Moment hierarchy for the spin-1 Heisenberg model on a four-coordinated tetragonal net, J = (1, 0.4)

Spins 1 sit on an infinite four-coordinated tetragonal net. Its 3D cell has eight sites (A1 to A8), and A4(0,0,−1) is A4 shifted by (0,0,−1) cells. Each cell's 16 bonds form two symmetry classes:
class 1, J₁ = 1: A1–A4, A1–A4(0,0,−1), A2–A3, A2–A3(0,0,1), A5–A7, A5–A7(0,0,1), A6–A8, A6–A8(0,0,−1) (making chains)
class 2, J₂ = 0.4: A1–A2, A1–A2(−1,0,0), A3–A6, A3–A6(0,1,1), A4–A5, A4–A5(0,1,0), A7–A8, A7–A8(−1,0,1) (making chains)
H = Σ J Sᵢ·Sⱼ counts each bond once, with ħ = 1. Bound the ground-state energy per site, e.

Bounds and proved ranges are rounded outwards (lower ends down, upper ends up), and a tiny safety margin can shift even round values. Gaps and percentages come from the printed numbers.

Let c₁, c₂ be the means of ⟨S·S⟩ over each class. Then e = c₁ + 0.4 c₂. Squares give a first bound. Their four-spin terms cancel by S×S = iS, and an unbonded pair is given its extreme S·S.
Let S be A1's spin, and L₁ the sum over A4, A4(0,0,−1) and L₂ the sum over A2, A2(−1,0,0). For U = −3.58 S − L₁ − 0.36 L₂ + iS×(L₁ + 0.36 L₂) and V = 3.58 + S·(L₁ + 0.36 L₂),
  0 ≤ U†·U + V² = 38.4492 + 18.48 S·L₁ + 7.344 S·L₂ + 3L₁² + 2.16 L₁·L₂ + 0.3888 L₂².
On average S·L₁ = 2c₁, S·L₂ = 2c₂, L₁² ≤ 6, L₁·L₂ ≤ 4 and L₂² ≤ 6, so 36.96 c₁ + 14.688 c₂ ≥ −67.422.
Multiplying by 0.02706 gives e ≥ −1.82444 + R, with the remainder R = −0.00014 c₁ + 0.00255 c₂ (rounded away from zero). Since c₁ ≤ 1 and c₂ ≥ −2, R ≥ −0.00524. So e ≥ −1.8297.

Any state bounds e from above. These repeat a unit along the given cell vectors, perhaps with commuting or disjoint gates on top, so that interval arithmetic can evaluate them on the infinite lattice.
optimized unit | repeated by | e ≤
eight unentangled spins | (1,0,0) (0,1,0) (0,0,1) | −1.4 + 10⁻⁶
eight spins with 16 commuting gates exp(−iθSᶻSᶻ), one a bond, in local axes | (1,0,0) (0,1,0) (0,0,1) | −1.6262
four 6-site clusters | (1,0,1) (1,0,−2) (0,1,2) | −1.5857
four 6-site clusters joined by four 3-site gates | (1,0,0) (1,0,−3) (0,1,0) | −1.6250

The matrix ⟨P†Q⟩ over any list of operators is positive semidefinite in every state. A ground state averaged over symmetries keeps its energy, so entries can be equated under translations and 16 point operations, and many vanish or coincide by spin symmetries and time reversal. Optimizing over the remaining entries, or moments, is a semidefinite program, whose dual certificate is verified in interval arithmetic. The list is centred on A1, with 1 included, and reach is the sum of an operator's sites' distances from the centre, in bonds. For example, with A1, A4, A2 as sites 0 to 2, the matrix's real part, summed over components, includes
P \ Q | S₀ | S₁ | S₂ | iS₀×S₁ | iS₀×S₂
S₀ | 2 | c₁ | c₂ | −c₁ | −c₂
S₁ | c₁ | 2 | ⟨S₁·S₂⟩ | c₁ | 0
S₂ | c₂ | ⟨S₁·S₂⟩ | 2 | 0 | c₂
iS₀×S₁ | −c₁ | c₁ | 0 | 4 − c₁ − ⟨(S₀·S₁)²⟩ | 2⟨S₁·S₂⟩ − Re⟨(S₀·S₁)(S₀·S₂)⟩
iS₀×S₂ | −c₂ | 0 | c₂ | 2⟨S₁·S₂⟩ − Re⟨(S₀·S₁)(S₀·S₂)⟩ | 4 − c₂ − ⟨(S₀·S₂)²⟩

rung | operators added (how many) | moments | e ≥ | relative gap to −1.6262 | uncertified c₁, c₂ | seconds
1 | Sᵢ to reach 1 (5) | 6 | −2.8001 | 72% | −2.00, −2.00 | <0.1
2 | Sᵢ to reach 3 (47) | 122 | −2.8001 | 72% | −2.00, −2.00 | <0.1
3 | Sᵢ·Sⱼ on bonds to reach 3 (16) | 170 | −2.8001 | 72% | −2.00, −2.00 | <0.1
4 | Sᵢ×Sⱼ on bonds to reach 3 (16) | 254 | −1.7388 | 6.9% | −1.34, −0.99 | 0.1
5 | rank-2 SᵢSⱼ on bonds to reach 3 (16) | 254 | −1.7388 | 6.9% | −1.34, −0.99 | 0.1
6 | products of spins two steps apart to reach 2 (54) | 588 | −1.7075 | 5.0% | −1.33, −0.95 | 0.4
7 | three-spin products to reach 3 (72) | 1379 | −1.7043 | 4.8% | −1.32, −0.95 | 2
8 | Sᵢ to reach 4 (107); Sᵢ·Sⱼ on bonds to reach 7 (136); Sᵢ×Sⱼ on bonds to reach 5 (52); rank-2 SᵢSⱼ on bonds to reach 5 (52) | 4298 | −1.6904 | 3.9% | −1.32, −0.94 | 24
Rank 2 is the symmetric traceless part of the tensor product, and pairs two steps apart get all three products. Three-spin products live on connected triples, as Sᵢ(Sⱼ·Sₖ) and Sᵢ·(Sⱼ×Sₖ). The levels of a two-arm star require 2c₂ ≥ −3, but rungs 1, 2 and 3 have −4.00, −4.00 and −4.00. Rung 4 has −1.98.

Starting from rung 7's −1.7043, each group of operators is either dropped or extended by one shell, and the extensions' gains were used to choose rung 8:
operators | e ≥ if dropped | next reach (how many) | moments | e ≥ if extended
Sᵢ | −1.7425 | 4 (107) | 2367 | −1.6971
Sᵢ·Sⱼ on bonds | −1.7067 | 5 (52) | 1748 | −1.7042
Sᵢ×Sⱼ on bonds | −1.7333 | 5 (52) | 2117 | −1.6953
rank-2 SᵢSⱼ on bonds | −1.7043 | 5 (52) | 2486 | −1.7043
products of spins two steps apart | −1.7110 | not run | – | –
three-spin products | −1.7075 | 5 (120) | 2975 | −1.7037
Dropping Sᵢ costs most, 0.0382 or 49% of that rung's gap. Of the extensions that were run, that of Sᵢ×Sⱼ on bonds gains most, 0.009 or 12% of that rung's gap.

Rung 8 raises the −1.8297 worked out above to −1.6904, with a separate certificate that isn't printed. So −1.6904 ≤ e ≤ −1.6262, which is 0.2262 to 0.2904 below the unentangled state's −1.4. Quantum Monte Carlo on 1024 sites at temperature 1/20 gives an uncertified −1.6647 ± 0.0003, 40% of the way from the lower bound to the upper. Minimizing and maximizing a mean under rung 7 and e ≤ −1.6262 bounds it too.
symmetry-averaged mean | rung 8, uncertified | best trial state | proved range
c₁ | −1.316 | −1.238 | −1.417 to −1.141
c₂ | −0.935 | −0.971 | −1.213 to −0.523
S·S on A1–A3 (2 steps) | 0.794 | not run | 0.399 to 0.980
S·S on A1–A1(0,0,1) (2 steps) | 0.887 | not run | ≥ 0.568
S·S on A1–A7 (3 steps) | −0.791 | not run | −1.146 to −0.228
S·S on A1–A2(0,0,−1) (3 steps) | −0.802 | not run | −1.252 to −0.210
S·S on A1–A8 (4 steps) | 0.765 | not run | not run

At other values of J₂, rung 7 and a state with commuting gates, its repeating unit and angles chosen afresh for each row, give these bounds, beside the rung's uncertified means:
J₂ | e ≥ | e ≤ | relative gap | c₁ | c₂ | S·S on A1–A3
−0.2 | −1.5259 | −1.4344 | 6.4% | −1.39 | 0.66 | −0.67
0 | −1.4409 | −1.2789 | 13% | −1.44 | 0.00 | 0.00
0.2 | −1.5327 | −1.4412 | 6.3% | −1.39 | −0.74 | 0.67
0.6 | −1.9061 | −1.8280 | 4.3% | −1.27 | −1.06 | 0.87
0.8 | −2.1254 | −2.0420 | 4.1% | −1.22 | −1.13 | 0.89
1.2 | −2.5959 | −2.4943 | 4.1% | −1.14 | −1.21 | 0.89